Gap between bands −2 and −1 of a Dirac cone in a hexagonal superlattice with plane group p3m1

In the infinite plane, H = σ·p + U + mσz with p = −i∇ and

U = −0.2 C₁ + 0.1 C₃
m = 0.3 − 0.2 C₂
C₁ = cos x + cos y + cos(x − y)
C₂ = sin x − sin y − sin(x − y)
C₃ = cos 2x + cos 2y + cos(2x − 2y)

The coordinates are the phases of the reciprocal basis vectors b₁ and b₂, the second anticlockwise of the first, and energies are in units of ħ|b₁| times the cone's velocity. Reciprocal vectors G = (h, j) have integer entries, and |G|² = h² + hj + j². Number the bands in order as …, −1, 1, …, continuing from the bare cones. Bound Δ = min E₋₁(k) − max E₋₂(k).

Bounds, including those on ‖W‖ and |k| below, are rounded outwards (lower ones down, upper ones up). Percentages and bounds on Δ come from the printed numbers.

Subdivision bounds the two entries of W = U + mσz: −0.17 ≤ 0.3 − 0.2 C₁ − 0.2 C₂ + 0.1 C₃ ≤ 0.97 and −0.77 ≤ −0.3 − 0.2 C₁ + 0.2 C₂ + 0.1 C₃ ≤ 0.37. So ‖W‖ ≤ 0.97.

H has no lowest level, so a truncated matrix A gives no bound by itself. In the window |E| < 1.1, and for |k| ≤ 0.578, an omitted wave keeps a margin d = |G| − 0.578 − 0.97 − 1.1. If every d is positive, the omitted block of H − E has an inverse between ±1/d, even while W is being switched on. So by the Schur complement, with N states kept, bands −2 and −1 lie between levels N/2 − 1 and N/2 of A − R and the same levels of A + R, where R = Σ W|p⟩⟨p|W/d over the omitted states. A bound counts only if it falls inside the window. Where a coarse search puts the edges:

states | least d | E₋₂ at K, in A | certified | E₋₁ at K, in A | certified
14 | (√3 − 0.578) − 2.07 ≈ −0.92 | −0.6969 | no bound | −0.4900 | no bound
38 | (√7 − 0.578) − 2.07 ≈ −0.002 | −0.6615 | no bound | −0.4690 | no bound
86 | (√13 − 0.578) − 2.07 ≈ 0.96 | −0.6556 | [−0.6563, −0.6548] | −0.46464 | [−0.46506, −0.46421]
170 | (√25 − 0.578) − 2.07 ≈ 2.35 | −0.65531 | [−0.65531, −0.65530] | −0.46450 | [−0.46450, −0.46449]

In A, E₋₂ is too low with 14, 38 or 86 states, and E₋₁ is too low with 14, 38 or 86 states. The lattice's symmetries, with the spin turned to match and time reversed for each reflection, leave 1/6 of the zone, a triangle with corners Γ = (0, 0), K′ = (2/3, −1/3) and K = (1/3, 1/3).

k | bare cones | E₋₂ | E₋₁
Γ | −1.00, 0 | [−0.891, −0.890] | [−0.235, −0.234]
(1/2, 0) | −0.50, −0.50 | [−0.666, −0.665] | [−0.398, −0.397]
K | −0.58, −0.58 | [−0.656, −0.655] | [−0.465, −0.464]
K′ | −0.58, −0.58 | [−0.734, −0.733] | [−0.379, −0.378]

A is affine in k. On a triangle, the top Ritz value of A + R in the centre's states up to band −2 is convex, and so greatest at a corner. Six triangles give E₋₂ ≤ −0.609:

corners | top Ritz value there
Γ, (1/3, −1/6), (1/6, 1/6) | −0.880, −0.725, −0.750
(1/6, 1/6), (1/3, −1/6), (1/3, 1/12) | −0.751, −0.730, −0.685
(1/6, 1/6), (1/3, 1/12), K | −0.745, −0.685, −0.609
(1/3, −1/6), (1/2, 0), (1/3, 1/12) | −0.727, −0.637, −0.685
(1/3, −1/6), K′, (1/2, 0) | −0.705, −0.707, −0.642
(1/3, 1/12), (1/2, 0), K | −0.676, −0.648, −0.618

For E₋₁, add to A − R a large multiple of the projector on the centre's states up to band −2. By its rank, the least eigenvalue is still at most the level that bounds E₋₁. That is concave, and so least at a corner. Six triangles give E₋₁ ≥ −0.512:

corners | least eigenvalue there
Γ, (1/3, −1/6), (1/6, 1/6) | −0.241, −0.332, −0.344
(1/6, 1/6), (1/3, −1/6), (1/3, 1/12) | −0.346, −0.326, −0.388
(1/6, 1/6), (1/3, 1/12), K | −0.352, −0.389, −0.512
(1/3, −1/6), (1/2, 0), (1/3, 1/12) | −0.331, −0.424, −0.386
(1/3, −1/6), K′, (1/2, 0) | −0.353, −0.406, −0.412
(1/3, 1/12), (1/2, 0), K | −0.398, −0.409, −0.500

Conversely, E₋₂ ≥ −0.65531 at K and E₋₁ ≤ −0.46449 there too, so Δ ≤ 0.19082. The slack is the distance to that, as a share of its size. Now bisect the worst cell repeatedly, each half keeping its parent's bound if that is better.

triangles | max E₋₂ ≤ | min E₋₁ ≥ | Δ ≥ | slack | time
6 + 6 | −0.609 | −0.512 | 0.097 | 49% | 0.6 s
24 + 24 | −0.6500 | −0.4647 | 0.1853 | 2.9% | 2.7 s
100 + 24 | −0.65530 | −0.46466 | 0.19064 | 0.094% | 6.7 s

So 0.19064 ≤ Δ ≤ 0.19082. Discarding the cells whose bounds rule them out puts the maximum within 0.0091 of K and the minimum within 0.016 of K, up to symmetry.